4-state Potts chain, with J₁, J₂ and J₃

Each site of an infinite chain has a colour s, which is a, b, c or d. The energy is the sum over i of w = J₁δ(sᵢ₋₁, sᵢ) + J₂δ(sᵢ₋₂, sᵢ) + J₃δ(sᵢ₋₃, sᵢ). Bound the least energy per site, E₀, over all sequences, for (J₁, J₂, J₃) = (−1, −2, 1), (−2, 2, −1) and (1, −1, −1).

The colours are equivalent, so after each step they are renamed in order of first appearance in the state. A sequence is a walk v → v′ on 5 states, the last three symbols, and w(x) is the cost of appending x. For any function u, u(v′) − u(v) telescopes, so E₀ ≥ min [w + u(v′) − u(v)] over all steps. Any cycle's mean cost is an upper bound, and the best u reaches the minimum mean cycle.

For (−1, −2, 1), no step is cheaper than appending b to abb, so E₀ ≥ −1 − 2 = −3. Let fₖ(v) = min [w + fₖ₋₁(v′)], with f₀ = 0, be the least cost of k steps from v.

v | w(a) | w(b) | w(c) | w(d) | f₁ | f₂ | f₃ | f₄
aaa | −2 | 0 | 0 | 0 | −2 | −4 | −6 | −8
aab | −1 | −1 | 0 | 0 | −1 | −4 | −6 | −8
aba | 0 | −2 | 0 | 0 | −2 | −4 | −6 | −8
abb | 1 | −3 | 0 | 0 | −3 | −5 | −7 | −9
abc | 1 | −2 | −1 | 0 | −2 | −4 | −6 | −8

Cutting the walk into free pieces of k steps gives E₀ ≥ min fₖ/k = −3, −5/2, −7/3, −9/4. Karp's algorithm finds the cycle (a), which gives E₀ ≤ −2, leaving gaps of 33%, 17%, 11%, 8.3%. Gaps are relative to the full range of the energy per site, from the minimum to the maximum mean cycle, 3. Take u = min [fₖ + 2k] over k = 0 to 4. Then no excess Δ = w + u(v′) − u(v) + 2 is negative:

v | u | Δ(a) | Δ(b) | Δ(c) | Δ(d)
aaa | 0 | 0 | 2 | 2 | 2
aab | 0 | 1 | 0 | 2 | 2
aba | 0 | 1 | 0 | 2 | 2
abb | −1 | 4 | 0 | 3 | 3
abc | 0 | 3 | 0 | 0 | 2

Δ vanishes along aaa → aaa, which repeats (a), so E₀ = J₁ + J₂ + J₃ = −2. The only other such cycle, (ab), shares no state with it, so there is no residual entropy. Now vary J₂ alone. As E₀ is concave, certificates at the crossings and limits (not shown) prove the whole table.

a ground state | E₀ | range
(a) | J₂ | J₂ ≤ −1
(aaabbb) | (J₂ − 2)/3 | −1 ≤ J₂ ≤ 1/2
(aabbcc) | −1/2 | J₂ ≥ 1/2

For (−2, 2, −1), no step is cheaper than appending a to aba, so E₀ ≥ −2 − 1 = −3.

v | w(a) | w(b) | w(c) | w(d) | f₁ | f₂ | f₃ | f₄
aaa | −1 | 0 | 0 | 0 | −1 | −2 | −3 | −5
aab | 1 | −2 | 0 | 0 | −2 | −3 | −5 | −6
aba | −3 | 2 | 0 | 0 | −3 | −4 | −6 | −7
abb | −1 | 0 | 0 | 0 | −1 | −3 | −4 | −6
abc | −1 | 2 | −2 | 0 | −2 | −3 | −5 | −6

So E₀ ≥ min fₖ/k = −3, −2, −2, −7/4. Karp's algorithm finds the cycle (aabb), which gives E₀ ≤ −3/2, leaving gaps of 43%, 14%, 14%, 7.1%. Gaps are relative to the full range, 7/2. Take u = min [fₖ + (3/2)k] over k = 0 to 4. Then no excess Δ = w + u(v′) − u(v) + 3/2 is negative:

v | u | Δ(a) | Δ(b) | Δ(c) | Δ(d)
aaa | 0 | 1/2 | 1 | 1 | 1
aab | −1/2 | 3/2 | 0 | 3/2 | 3/2
aba | −3/2 | 0 | 7/2 | 5/2 | 5/2
abb | 0 | 0 | 3/2 | 1 | 1
abc | −1/2 | 1/2 | 5/2 | 0 | 3/2

Δ vanishes along abb → aab → abb, which repeats (aabb), so E₀ = (J₁ + J₃)/2 = −3/2. No other cycle ties. Now vary J₃ alone.

a ground state | E₀ | range
(a) | J₃ | J₃ ≤ −2
(aabb) | (J₃ − 2)/2 | −2 ≤ J₃ ≤ 0
(aabbcc) | −1 | J₃ ≥ 0

For (1, −1, −1), no step is cheaper than appending a to aab, so E₀ ≥ −1 − 1 = −2.

v | w(a) | w(b) | w(c) | w(d) | f₁ | f₂ | f₃ | f₄
aaa | −1 | 0 | 0 | 0 | −1 | −2 | −3 | −4
aab | −2 | 1 | 0 | 0 | −2 | −3 | −4 | −5
aba | 0 | −1 | 0 | 0 | −1 | −2 | −3 | −4
abb | −1 | 0 | 0 | 0 | −1 | −3 | −4 | −5
abc | −1 | −1 | 1 | 0 | −1 | −2 | −3 | −4

So E₀ ≥ min fₖ/k = −2, −3/2, −4/3, −5/4. Karp's algorithm finds the cycle (a), which gives E₀ ≤ −1, leaving gaps of 67%, 33%, 22%, 17%. Gaps are relative to the full range, 3/2. Take u = min [fₖ + k] over k = 0 to 4. Then no excess Δ = w + u(v′) − u(v) + 1 is negative:

v | u | Δ(a) | Δ(b) | Δ(c) | Δ(d)
aaa | 0 | 0 | 0 | 0 | 0
aab | −1 | 0 | 2 | 2 | 2
aba | 0 | 0 | 0 | 1 | 1
abb | −1 | 0 | 2 | 1 | 1
abc | 0 | 0 | 0 | 1 | 1

Δ vanishes along aaa → aaa, which repeats (a), so E₀ = J₁ + J₂ + J₃ = −1. Other cycles, such as (ab), (aab) and (abc), have no excess either. In all, 6 steps on 5 states lie on such cycles. The largest eigenvalue of their adjacency matrix is the root 1.4656 of x³ − x² − 1, whose logarithm, 0.382, is the residual entropy per site. Now vary J₃ alone.

a ground state | E₀ | range
(a) | J₃ | J₃ ≤ −1
(ab) | −1 | J₃ ≥ −1